Ising model on the honeycomb lattice, with J₁, J₃, J₄, J₅ and h

The infinite honeycomb lattice consists of the integer points (x, y) with x − y not divisible by 3, with metric R² = x² + xy + y². Each site has a spin σ = ±1, and H = Σ J σᵢσⱼ − Σ h σᵢ, counting each pair once, with couplings labelled by symmetry class.

class | R² | example | pairs per site
1 | 1 | (1,0) to (0,1) | 3/2
3 | 4 | (−1,0) to (1,0) | 3/2
4 | 7 | (−2,0) to (0,1) | 3
5 | 9 | (−2,0) to (1,0) | 3

Bound the ground-state energy per site, E₀, for (J₁, J₃, J₄, J₅, h) = (−10, 1, 4, 2, 20), (20, −1, −2, 3, 4), (10, 5, −4, 2, 44), (3, 1, −1, 1, 1) and (6, −4, 6, 3, 20).

With spatial averages M = ⟨σ⟩ and C = ⟨σᵢσⱼ⟩, the energy per site is E = (3/2)J₁C₁ + (3/2)J₃C₃ + 3J₄C₄ + 3J₅C₅ − hM. An inequality that holds in every state of a small cluster can be averaged over all the cluster's symmetry images. That makes it a linear constraint on these moments in any configuration, periodic or not. Below, a, b, c, … are the values on a cluster's sites, in order, and brackets give the classes of their pairs. Each step adds a constraint that the last optimum violates, and minimizes E again. The steps were picked from a wider search, with the final certificate known.

For (−10, 1, 4, 2, 20), E = −20M − 15C₁ + (3/2)C₃ + 12C₄ + 6C₅. Term by term, E ≥ −109/2 at the moments (M, C₁, C₃, C₄, C₅) = (1, 1, −1, −1, −1).
On the pair a (−2,0), b (0,1) [in class 4], L₁ = ⟨(1−a)(1−b)⟩ = 1 − 2M + C₄ ≥ 0. It was −2 at the last optimum; now linear programming gives E ≥ −69/2 at (0, 1, −1, −1, −1).
On the equilateral triangle a (0,1), b (3,1), c (0,4) [all pairs in class 5], ⟨(a+b+c)²⟩ = 3 + 6C₅ ≥ 1, as the sum is odd, so L₂ = 1 + 3C₅ ≥ 0. It was −2; now E ≥ −61/2 at (0, 1, −1, −1, −1/3).
On (−1,0), (2,0), (0,2) [bc in class 3; ac in 4; ab in 5], (a+b+c)² ≥ 1 gives L₃ = 1 + C₃ + C₄ + C₅ ≥ 0. It was −4/3; now E ≥ −57/2 at (0, 1, 1/3, −1, −1/3).
On (−1,0), (1,0), (2,0) [bc in 1; ab in 3; ac in 5], (a−b+c)² ≥ 1 gives L₄ = 1 − C₁ − C₃ + C₅ ≥ 0. It was −2/3; now E ≥ −169/6 at (1/3, 1, −1/3, −1/3, −1/3).
On a (0,−1), b (1,0), c (2,0), d (0,1) [bc, bd in 1; ab, cd in a further class 2, with R² = 3; ad in 3; ac in 4], ⟨(a−b+c+d−1)²⟩ = 5 − 4M − 4C₁ + 2C₃ + 2C₄ ≥ 1, so L₅ = 2 − 2M − 2C₁ + C₃ + C₄ ≥ 0. It was −4/3; now E ≥ −219/10 at (0, 3/5, 1/5, −1, −1/5).
On the parallelogram a (2,0), b (1,0), c (0,1), d (−1,1) [ab, bc, cd in 1; da in 4], one of a = b, b = c, c = d, d ≠ a must fail. Their failure rates obey 3(1 − C₁)/2 + (1 + C₄)/2 ≥ 1, or L₆ = 2 − 3C₁ + C₄ ≥ 0. It was −4/5; now E ≥ −125/6 at (1/3, 5/9, 1/9, −1/3, −1/3).
The certificate is E + 125/6 = (13/2)L₁ + (4/3)L₂ + 2L₄ + (7/2)L₅ + 2L₆, in which no term is negative. From above, a search of periodic cells suggests σ = −1 only at (0,−1), (1,−1), (−1,0), (1,0), (−1,1), (0,1), with periods (3,3), (−3,6) (18-site 3×3 cell). Per cell 6 of 27, 12 of 27, 36 of 54 and 36 of 54 pairs are antiparallel, which matches the optimum, so E₀ = −125/6.
Relative to the ordering energy (a uniformly random configuration’s energy minus this one’s), 125/6, the gap went 162%, 66%, 46%, 37%, 35%, 5.1%, 0, and dropping one constraint reopens it to 50% (L₁), 3.2% (L₂), 13% (L₄), 27% (L₅) or 5.1% (L₆). For general couplings the multipliers are (J₁ − J₃ + 6J₄)/2 on L₁, (J₁ + 2J₃ + 6J₄ + 6J₅ − h)/6 on L₂, (h − J₁ − 2J₃ − 6J₄)/2 on L₄, (J₃ + h − J₁ − 6J₄)/2 on L₅ and (6J₄ − h)/2 on L₆. Varying h alone, the proof holds for 16 ≤ h ≤ 24.

For (20, −1, −2, 3, 4), E = −4M + 30C₁ − (3/2)C₃ − 6C₄ + 9C₅. With L₁ to L₆, E ≥ −89/2 at (1, −1, 1, 1, −1/3).
On (−2,0), (1,0) [in class 5], L₇ = ⟨(1−a)(1−b)⟩ = 1 − 2M + C₅ ≥ 0. It was −4/3; now E ≥ −251/6 at (1/3, −1, 1, 1, −1/3).
On a (1,0), b (0,1), c (2,1), d (3,1), e (0,2), add these lines, whose means follow the arrows:
  2(ab + be) + cd → 5C₁
  −bc → −C₃
  −(ad + de) → −2C₄
  −bd → −C₅
  2ae − (ac + ce) → 0, in class 2
Over 2⁵ states the least sum is −3, so L₈ = 3 + 5C₁ − C₃ − 2C₄ − C₅ ≥ 0. It was −14/3; now E ≥ −167/6 at (1/3, −13/15, −1/3, −1/3, −1/3).
On (−2,0), (1,0), (0,1) [bc in 1; ac in 4; ab in 5], (a+b+c)² ≥ 1 gives L₉ = 1 + C₁ + C₄ + C₅ ≥ 0. It was −8/15; now E ≥ −163/6 at (1/3, −7/9, −7/9, 1/9, −1/3).
On the sites of L₄, (a+b+c)² ≥ 1 gives L₁₀ = 1 + C₁ + C₃ + C₅ ≥ 0. It was −8/9; now E ≥ −73/3 at (1/3, −2/3, 0, 0, −1/3).
On (1,0), (2,0), (0,1) [ab, ac in 1; bc in 2], (a+b+c)² ≥ 1 gives 1 + 2C₁ + C₂ ≥ 0. On the centred triangle a (−1,0), b (2,0), c (0,1), d (−1,3) [ac, bc, cd in 2; ab, ad, bd in 5], ⟨(a+b−c+d−1)²⟩ = 5 − 4M + 6C₅ − 6C₂ ≥ 1, so 2 − 2M + 3C₅ − 3C₂ ≥ 0. Adding these two with weights 3 and 1 cancels C₂ and leaves L₁₁ = 5 − 2M + 6C₁ + 3C₅ ≥ 0. It was −2/3; now E ≥ −23 at (0, −2/3, 0, 0, −1/3).
The certificate is E + 23 = (11/8)L₂ + (51/16)L₈ + (3/8)L₉ + (27/16)L₁₀ + 2L₁₁. Take σ = −1 only where x − y ≡ 1, 4, 8, 11 mod 12 (8-site cell). Per cell 10 of 12, 6 of 12, 12 of 24 and 16 of 24 pairs are antiparallel, which matches the optimum, so E₀ = −23.
Relative to the ordering energy, 23, the gap went 93%, 82%, 21%, 18%, 5.8%, 0, and dropping one constraint reopens it to 12% (L₂), 59% (L₈), 2.2% (L₉), 7.4% (L₁₀) or 5.8% (L₁₁). The simpler choice of σ = −1 only where x − y ≡ 1, 5 mod 9 (6-site cell) has moments (1/3, −1/3, 1/9, 5/9, −1/3), so the certificate's nonzero terms are L₈ = 4/9, L₉ = 8/9, L₁₀ = 4/9 and L₁₁ = 4/3, and it lies (51/16)·(4/9) + (3/8)·(8/9) + (27/16)·(4/9) + 2·(4/3) = 31/6 above the lower bound.

For (10, 5, −4, 2, 44), E = −44M + 15C₁ + (15/2)C₃ − 12C₄ + 6C₅. With L₁ to L₁₁, E ≥ −121/2 at (1, −1/5, −1, 1, 1).
On (1,0), (0,1) [in class 1], L₁₂ = ⟨(1−a)(1−b)⟩ = 1 − 2M + C₁ ≥ 0. It was −6/5; now E ≥ −251/6 at (2/3, 1/3, −1, 1, 1/3).
On (−1,0), (1,0) [in class 3], L₁₃ = ⟨(1−a)(1−b)⟩ = 1 − 2M + C₃ ≥ 0. It was −4/3; now E ≥ −217/6 at (1/3, −1/3, −1/3, 1, −1/3).
On a (1,0), b (2,0), c (3,1), d (0,2) [ab in 1; ad, bc in 2; bd in 3; ac, cd in 4], ⟨(a+b−c+d−1)²⟩ = 5 − 4M + 2C₁ + 2C₃ − 4C₄ ≥ 1, so L₁₄ = 2 − 2M + C₁ + C₃ − 2C₄ ≥ 0. It was −4/3; now E ≥ −169/6 at (1/3, −1/3, −1/3, 1/3, −1/3).
On a (0,1), b (3,1), c (0,2), d (0,4) [ac in 1; cd in 3; bc in 4; ab, ad, bd in 5], ⟨(a+b+c+d−1)²⟩ = 5 − 8M + 2C₁ + 2C₃ + 2C₄ + 6C₅ ≥ 1, so L₁₅ = 2 − 4M + C₁ + C₃ + C₄ + 3C₅ ≥ 0. It was −2/3; now E ≥ −393/14 at (3/7, −1/7, −1/7, 3/7, −1/7).
On a (1,0), b (2,0), c (4,0), d (0,1), e (2,1), f (0,2), g (1,2), k (1,3), add:
  −e − 2(c + k) − 3(b + d + f + g) − 5a → −22M
  ab + ad + be + df + eg + fg → 6C₁
  ag + bf + de → 3C₃
  2(ac + ak + ck) → 6C₅
  af + bd + bg + dg + ef − ae − 2(ce + ek) → 0, in class 2
Over 2⁸ states the least sum is −11, so L₁₆ = 11 − 22M + 6C₁ + 3C₃ + 6C₅ ≥ 0. It was −4/7; now E ≥ −28 at (1/2, 0, 0, 1/2, 0).
The certificate is E + 28 = (21/4)L₇ + (33/4)L₁₂ + (9/8)L₁₃ + 6L₁₄ + (1/8)L₁₆. Take σ = −1 only where 2x + 7y ≡ 1, 2, 10, 13, 26, 29 mod 36 (24-site cell). Per cell 18 of 36, 18 of 36, 18 of 72 and 36 of 72 pairs are antiparallel, which matches the optimum, so E₀ = −28.
Relative to the ordering energy, 28, the gap went 116%, 49%, 29%, 0.60%, 0.26%, 0, and dropping one constraint reopens it to 7.5% (L₇), 17% (L₁₂), 2.3% (L₁₃), 24% (L₁₄) or 0.26% (L₁₆). For general couplings the multipliers are (3h − 9J₁ − 9J₃ − 9J₄ − 6J₅)/4 on L₇, (3h − 3J₁ − 9J₃ − 3J₄ − 18J₅)/4 on L₁₂, (3J₃ + 3J₄ + 3h − 9J₁ − 18J₅)/8 on L₁₃, −3J₄/2 on L₁₄ and (3J₁ + 3J₃ + 3J₄ + 6J₅ − h)/8 on L₁₆. Varying h alone, the proof holds for 41 ≤ h ≤ 45. Below 41 the structure is beaten by σ = −1 only where x − y ≡ 1, 5 mod 9 (6-site cell), with moments (1/3, −1/3, 1/9, 5/9, −1/3). Above 45 it is beaten by σ = +1 everywhere, with moments (1, 1, 1, 1, 1).

For (3, 1, −1, 1, 1), E = −M + (9/2)C₁ + (3/2)C₃ − 3C₄ + 3C₅. With L₁ to L₁₆, E ≥ −17/3 at (−1/3, −1/3, −1/3, 1, −1/3).
On a (1,0), b (2,0), c (−1,1), d (0,2), e (1,2) [ab, de in 1; ac, ad, be, cd in 2; ae, bd in 3; bc, ce in 4], ⟨(a+b−c+d+e)²⟩ = 5 + 4C₁ + 4C₃ − 4C₄ ≥ 1, so L₁₇ = 1 + C₁ + C₃ − C₄ ≥ 0. It was −2/3; now E ≥ −59/12 at (1/4, −17/36, −1/36, 1/2, −1/3).
On a (0,−1), b (1,−1), c (−1,0), d (1,0), e (2,0), f (0,2), add:
  ab + bd + de → 3C₁
  cd − ef → 0, in class 3
  −(ae + bf + cf) → −3C₄
  ce → C₅
  bc − df → 0, in class 2
Over 2⁶ states the least sum is −3, so L₁₈ = 3 + 3C₁ − 3C₄ + C₅ ≥ 0. It was −1/4; now E ≥ −29/6 at (1/6, −5/9, −1/9, 1/3, −1/3).
On a (1,0), b (2,0), c (−1,1), d (0,1), e (2,1), f (3,1), g (0,2), k (1,2), add:
  −2(a + b + d + e + g + k) → −12M
  6(cd + ef) + 2(ab + ad + be + dg + ek + gk) → 24C₁
  2(ak + bg + de) → 6C₃
  −3(af + bc + ck + fg) → −12C₄
  2(ag + bk) − (ae + bd + dk + eg) → 0, in class 2
Over 2⁸ states the least sum is −18, so L₁₉ = 3 − 2M + 4C₁ + C₃ − 2C₄ ≥ 0. It was −1/3; now E ≥ −14/3 at (0, −5/9, −1/9, 1/3, −1/3).
The certificate is E + 14/3 = L₂ + (1/6)L₈ + (7/6)L₁₇ + (1/6)L₁₈ + (1/2)L₁₉. Take σ = −1 only at (0,−1), (2,0), (−1,1), (0,1), (1,2), (1,3), with periods (3,−3), (3,3) (12-site cell). Per cell 14 of 18, 10 of 18, 12 of 36 and 24 of 36 pairs are antiparallel, which matches the optimum, so E₀ = −14/3.
Relative to the ordering energy, 14/3, the gap went 21%, 5.4%, 3.6%, 0, and dropping one constraint reopens it to 7.1% (L₂), 2.4% (L₁₇), 2.4% (L₁₈) or 3.6% (L₁₉). Dropping just L₈ costs nothing. As M = (1/6)L₂ + (1/3)L₈ + (5/6)L₁₇ − (1/6)L₁₈ − (1/2)L₁₉, any configuration within ε of E₀ has −ε ≤ M ≤ 2ε.

For (6, −4, 6, 3, 20), E = −20M + 9C₁ − 6C₃ + 18C₄ + 9C₅. With L₁ to L₁₉, E ≥ −74/3 at (1/3, −1/3, 1, −1/3, −1/3).
On a (1,0), b (2,0), c (0,1), d (3,1), e (1,3), add:
  −(a + b + c + e) → −4M
  ab + ac → 2C₁
  −de → −C₃
  2be + ce → 3C₄
  ae → C₅
  bc − bd → 0, in class 2
Over 2⁵ states the least sum is −3, so L₂₀ = 3 − 4M + 2C₁ − C₃ + 3C₄ + C₅ ≥ 0. It was −4/3; now E ≥ −20 at (0, 1/3, 1/3, −1, −1/3).
On the sites of L₁₇, ⟨(b+c+e−a−d)²⟩ = 5 − 4C₁ − 4C₃ + 4C₄ ≥ 1, so L₂₁ = 1 − C₁ − C₃ + C₄ ≥ 0. It was −2/3; now E ≥ −170/9 at (1/9, 1/9, 1/9, −7/9, −1/3).
On a (2,−2), b (3,−2), c (0,−1), d (1,−1), e (3,−1), f (−1,0), g (1,0), k (2,0), l (−1,1), m (0,1), o (2,1), p (0,2), r (1,2), add:
  4g − 4(d + k + m) − 5(a + c + e + l + o + p) − 6(b + f + r) → −56M
  5(ab + be + cf + fl + or + pr) + ad + cd + ek + ko + lm + mp − 2(dg + gk + gm) → 30C₁
  −4(bg + fg + gr) → −12C₃
  5(am + ck + do + dp + em + kl) + 3(af + bc + bo + er + fp + lr) → 48C₄
  4(bm + dr + fk) + 2(al + ao + ce + cp + ep + lo) → 24C₅
  4(ae + cl + op) + bd + bk + df + fm + kr + mr − 3(ag + cg + eg + gl + go + gp) → 0, in class 2
Over 2¹³ states the least sum is −46, so L₂₂ = 23 − 28M + 15C₁ − 6C₃ + 24C₄ + 12C₅ ≥ 0. It was −16/9; now E ≥ −18 at (1/3, 1/9, 5/9, −1/3, −1/3).
The certificate is E + 18 = (2/3)L₄ + (1/3)L₂₀ + L₂₁ + (2/3)L₂₂. Take σ = −1 only where x + y ≡ 0 mod 2 (4-site cell). Per cell 4 of 6, 0 of 6, 8 of 12 and 8 of 12 pairs are antiparallel, and the moments are (0, −1/3, 1, −1/3, −1/3), so E₀ = −18.
Relative to the ordering energy, 18, the gap went 37%, 11%, 4.9%, 0, and dropping one constraint reopens it to 0.60% (L₂₀), 5.6% (L₂₁) or 4.9% (L₂₂). Dropping just L₄ costs nothing. The simpler choice of σ = −1 only where x − y ≡ 2 mod 3 (2-site cell) has moments (0, −1, −1, −1, 1), so the certificate's nonzero terms are L₄ = 4, L₂₁ = 2 and L₂₂ = 2, and it lies (2/3)·4 + 2 + (2/3)·2 = 6 above the lower bound.

The searches whose results were kept took 1 s.